Free energy of a spin-1 Heisenberg cluster of seven sites

Quantum spins a, b, c, d, e, f, g of size 1 have H = ΣJ S·S′ = a·c + a·d + a·f + a·g − (b·e + c·e + d·g + e·f). With ħ and Boltzmann's constant 1, bound F = −T ln Z at T = 2.

Bounds are rounded outwards (lower ones down, upper ones up), and the gaps between them come from the printed numbers.

There are 3⁷ = 2187 states. With X = S(S + 1) = 2, the means mₙ of Hⁿ over them are m₁ = 0, m₂ = ΣJ²XX′/3 = (4×2² + 4×2²)/3 = 32/3 and, with one triangle, adg, m₃ = (2/3)ΣΠ(JX) − ΣJ³XX′/6 = (2/3)(−8) − 0/6 = −16/3. Exact integer traces give the next ones as 2816/9, −11120/27, 40928/3, −2512832/81.

Adding angular momenta, a·(c + d + f + g) ≥ −5, −e·(b + c + f) ≥ −3 and −d·g ≥ −1, so H ≥ −9. Likewise a·(c + d + f + g) ≤ 4, −e·(b + c + f) ≤ 4 and −d·g ≤ 2, so H ≤ 10.

Z/2187 is the mean over the spectrum of φ(x) = exp(−(1/2)x), whose derivatives alternate in sign. A Gauss, Radau or Lobatto rule replaces the spectrum by a few weighted nodes with the same first K moments. It fixes none, one or both of those two ends as nodes, and the others are the roots of an orthogonal polynomial. By Hermite's remainder it overestimates Z if it has a node at −9, and otherwise underestimates it.
K = 2: Radau gives (32/275) φ(−9) + (243/275) φ(32/27) ≈ 10.47 + 0.49, so F ≥ −20.170.
   Radau gives (75/83) φ(−16/15) + (8/83) φ(10) ≈ 1.540 + 0.001, so F ≤ −16.245.
K = 3: Lobatto gives 0.072547 φ(−9) + 0.87991 φ(24/119) + 0.047546 φ(10) ≈ 6.530 + 0.796 + 0.0003, so F ≥ −19.364.
   Gauss, from the roots of 6x² + 3x − 64, gives 0.4618 φ((−3 − √1545)/12) + 0.5382 φ((−3 + √1545)/12) ≈ 2.692 + 0.119, so F ≤ −17.447.
K = 4: Radau, from the roots of 1185x² − 2391x − 9104, gives (221/6775) φ(−9) + 0.5994 φ(−1.941) + 0.3680 φ(3.959) ≈ 2.936 + 1.582 + 0.051, so F ≥ −18.420.
   Radau, from the roots of 849x² + 2082x − 7288, gives 0.3297 φ(−4.402) + 0.6523 φ(1.950) + 0.01796 φ(10) ≈ 2.979 + 0.246 + 0.0001, so F ≤ −17.722.
K = 5: Lobatto, from the roots of 128229x² − 23155x − 1032656, gives 0.02357 φ(−9) + 0.4782 φ(−2.749) + 0.4887 φ(2.930) + 0.009495 φ(10) ≈ 2.122 + 1.890 + 0.113 + 6×10⁻⁵, so F ≥ −18.215.
   Gauss, from the roots of x³ + 1.011x² − 28.83x − 5.446, gives 0.1602 φ(−5.811) + 0.6294 φ(−0.1879) + 0.2104 φ(4.988) ≈ 2.928 + 0.691 + 0.017, so F ≤ −17.962.
K = 6: Radau, from the roots of x³ − 2.599955x² − 21.54304x + 22.29254, gives 0.014893 φ(−9) + 0.285219 φ(−4.05954) + 0.56946 φ(0.96420) + 0.1304 φ(5.695) ≈ 1.3406 + 2.1712 + 0.3516 + 0.0076, so F ≥ −18.088.
   Radau, from the roots of x³ + 3.52988x² − 22.6499x − 27.0723, gives 0.11082 φ(−6.4059) + 0.56371 φ(−1.0708) + 0.3207 φ(3.947) + 0.004772 φ(10) ≈ 2.7267 + 0.9629 + 0.0446 + 3×10⁻⁵, so F ≤ −18.015.

Twenty traces took 3 s. Gaps are relative to −T ln 2187 − F, which is 2.68 at the last row's midpoint, and K = 11 is skipped.
K | F ≥ | F ≤ | gap
6 | −18.088 | −18.015 | 2.7%
7 | −18.068 | −18.047 | 0.78%
8 | −18.0580 | −18.0533 | 0.18%
9 | −18.05671 | −18.05572 | 0.037%
10 | −18.05619 | −18.05599 | 0.0075%
12 | −18.0561168 | −18.0561112 | 0.00021%
13 | −18.05611526 | −18.05611445 | 3.0×10⁻⁵%
For the lower bound at K = 6, the bond-by-bond floor −12 gives −18.160, and the floor −8.93 from a certified diagonalization gives −18.087.

The susceptibility has χT = tr M²e^(−H/T)/Z, with M = ΣSᶻ. The same rules bound that trace, on the spectrum weighted by M², and it is divided by the opposite bound on Z. The mean of M² over all states is ΣX/3 = 14/3, that of M²H is (2/9)ΣJXX′ = 0, and higher powers of H give 1408/27, −128/3, 46144/27, −842240/243. With K = 12:
T | F ≥ | F ≤ | χT ≥ | χT ≤
8 | −62.201 | −62.200 | 4.691 | 4.692
4 | −32.127 | −32.126 | 4.796 | 4.797
2 | −18.057 | −18.056 | 5.340 | 5.341
1 | −12.325 | −12.322 | 6.97 | 7.00
1/2 | −10.33 | −10.26 | 7.93 | 9.84